Delsarte–Yudin and Cohn–Woo three-point bounds for 10 axes on ℝP² with the Coulomb repulsion 1/r

N = 10 undirected axes in ℝ³ act as classical particles. Two at an angle θ have the distance r = sin θ. The energy E sums 1/r over all 45 pairs, and E₀ is its minimum.

Bounds are rounded outwards (lower ones down, upper ones up). The percentages that pairs and triples leave or close come from the printed bounds.

With t = cos²θ, a pair has f(t) = 1/(1 − t)^(1/2). The zonal polynomials of ℝP² are P₁ = (3t − 1)/2, P₂ = (35t² − 30t + 3)/8, P₃ = (231t³ − 315t² + 105t − 5)/16, P₄ = (6435t⁴ − 12012t³ + 6930t² − 1260t + 35)/128, … By the addition theorem, each structure factor S_k = 1 + (1/5) Σ_pairs P_k(t) is a sum of squares. For h = Σ c_k P_k,
E = 50 c₀ − 5 h(1) + Σ_pairs (f − h) + 5 Σ_(k≥1) c_k S_k,
so E₀ ≥ 50 c₀ − 5 h(1) if h ≤ f and c₁, c₂, … ≥ 0.

Where should h touch f? The uniform moments are ⟨t^j⟩ = 1/3, 1/5, 1/7, … If S₁ to S_m vanished, a particle's 9 partners would have Σ t^j = 10⟨t^j⟩ − 1 = 7/3, 1, 3/7, … up to j = m. Rule m, the Gauss or Radau quadrature for these sums, puts w partners at each root t of a polynomial. As f's derivatives are nonnegative, its Hermite interpolant there is an h ≤ f. Each has c_k ≥ 0, and proves E₀ ≥ 5 Σ w f. The last column is the rule's own 1 + Σ w P_(m+1)(t), which no real configuration can make negative. All entries are calculated from the unrounded t and w.
m | polynomial | t (w) | f(t) | lower bound | S_(m+1)
1 | 27t − 7 | 7/27 (9) | 1.162 | 52.28 | −1.7
2 | t(7t − 3) | 0 (3.56), 3/7 (5.44) | 1.000, 1.323 | 53.7893 | 0
The rule for m = 3 is the same. Rule 2 has S₄ = 3.6, S₅ = −0.40, S₆ = 0.56, S₇ = 1.0, S₈ = 2.6. Imposing S_k ≥ 0 up to k = 14 gives 53.8098.

For an explicit h of degree 2, round the nodes to 0, 0.4, 0.4 (doubled where h is tangent). Calculated unrounded and shown to 5 decimals, f's divided differences are
order 0: 1, 1.29099, 1.29099
order 1: 0.72749, 1.07583
order 2: 0.87086
h = 1 + 0.72749t + 0.87086t(t − 0.4)
= 1 + 0.37914t + 0.87086t²
= 1.30055 + 0.75039 P₁ + 0.19905 P₂.
Here f − h = t(t − 0.4)² f⁽³⁾(ξ)/6 ≥ 0, h(1) = 2.25 and E₀ ≥ 53.77.

Could real particles follow rule 2? Call its shells A, B. The polynomials ℓ_a = Σ ℓ_ak P_k that are 1 on shell a and 0 on the others are 0.2222 − 1.5556 P₁, 0.7778 + 1.5556 P₁. Sums of their products would be uniform averages, so a pair in shell c, at t, would carry 10 Σ ℓ_ak ℓ_bk P_k(t)/n_k − ℓ_a(1)δ_bc − ℓ_b(1)δ_ac triangles with the other sides a and b, where n_k = 1, 5 counts harmonics. The table uses the unrounded t and ℓ.
ab on c | Gram determinant (best signs) | count
AA on A | 1 | 0.741
AB on A | 0.571 | 1.815
BB on A | 0.143 | 3.63
AA on B | 0.571 | 1.185
AB on B | 0.143 | 2.37
BB on B | 0.275 | 2.074
The counts aren't all integers.

For three distinct particles x, y, z let u = x·y, v = x·z, p = y·z − uv and q = (1 − u²)(1 − v²). The zonal polynomials of the azimuths about x become Q₀ = 1, Q₁ = p, Q₂ = 2p² − q, Q₃ = 4p³ − 3pq, Q₄ = 8p⁴ − 8p²q + q², Q₅ = 16p⁵ − 20p³q + 5pq², … Averaged over triples, for i, j of the parity of k, M_k[i, j] = 8⟨u^i v^j Q_k⟩ + ⟨u^(i+j) (1 − u²)^k⟩ is positive semidefinite, by the same addition theorem, and the Gram determinant requires q ≥ p². A semidefinite program adds this up to total degree D, and interval arithmetic verifies its bound.
D | moments | nearest shells t (w) with w > 0.06, uncertified | lower bound | seconds
8 | 14 | 0.01 (3.7), 0.43 (5.3) | no gain | 0.2
12 | 33 | 0.01 (3.5), 0.07 (0.2), 0.43 (5.3) | 53.8129 | 0.5
16 | 63 | 0 (1.9), 0.02 (1.7), 0.29 (0.7), 0.44 (4.4), 0.53 (0.2) | 53.8560 | 0.6
20 | 107 | 0.0004 (2.3), 0.03 (1.2), 0.18 (0.4), 0.39 (1.7), 0.47 (3.4) | 53.8695 | 3.4
24 | 168 | 0.01 (3.2), 0.09 (0.6), 0.28 (0.5), 0.43 (3.1), 0.48 (1.7) | 53.87081 | 35

The best of 1000 numerical descents has, numerically, the point group D6h, 3 kinds of site (6 + 3 + 1) and the Delaunay coordinations 5 (×6), 6 (×4). Its pairs lie at t = 0 (×9), 0.007 (×6), 0.048 (×3), 1/4 (×3), 0.390 (×6), 0.457 (×12), 0.483 (×6), where f = 1.000, 1.004, 1.025, 1.155, 1.280, 1.358, 1.391 (at the unrounded t). Its verified energy gives 53.87081 ≤ E₀ ≤ 53.88053. Random positions average 70.69, so the correlation energy (the amount that the upper bound saves) is 16.81. Pairs alone leave 0.42% of the correlation energy. Triples close 0% of that at D = 8, 4.4% at D = 12, 65.3% at D = 16, 84.4% at D = 20 and 86.3% at D = 24, leaving 0.058%.

At D = 16 the gain over pairs (uncertified) falls to 58% without M₁, 53% without M₂, 69% without M₃, 47% without M₄ and 50% without M₅. It stays above 95% without any one of q ≥ p² and M₀. These tests don't cover the other constraints. At D = 24, S₁ to S₆ are 0.00067, 0.0047, 0.20, 3.1, 0.24, 0.34 in the relaxed optimum and 1.1×10⁻⁵, 0.017, 0.17, 3.1, 0.18, 0.44 in the trial. No pair's slack can exceed the gap, so interval bounds on it show that a ground state has every r ≥ 0.38.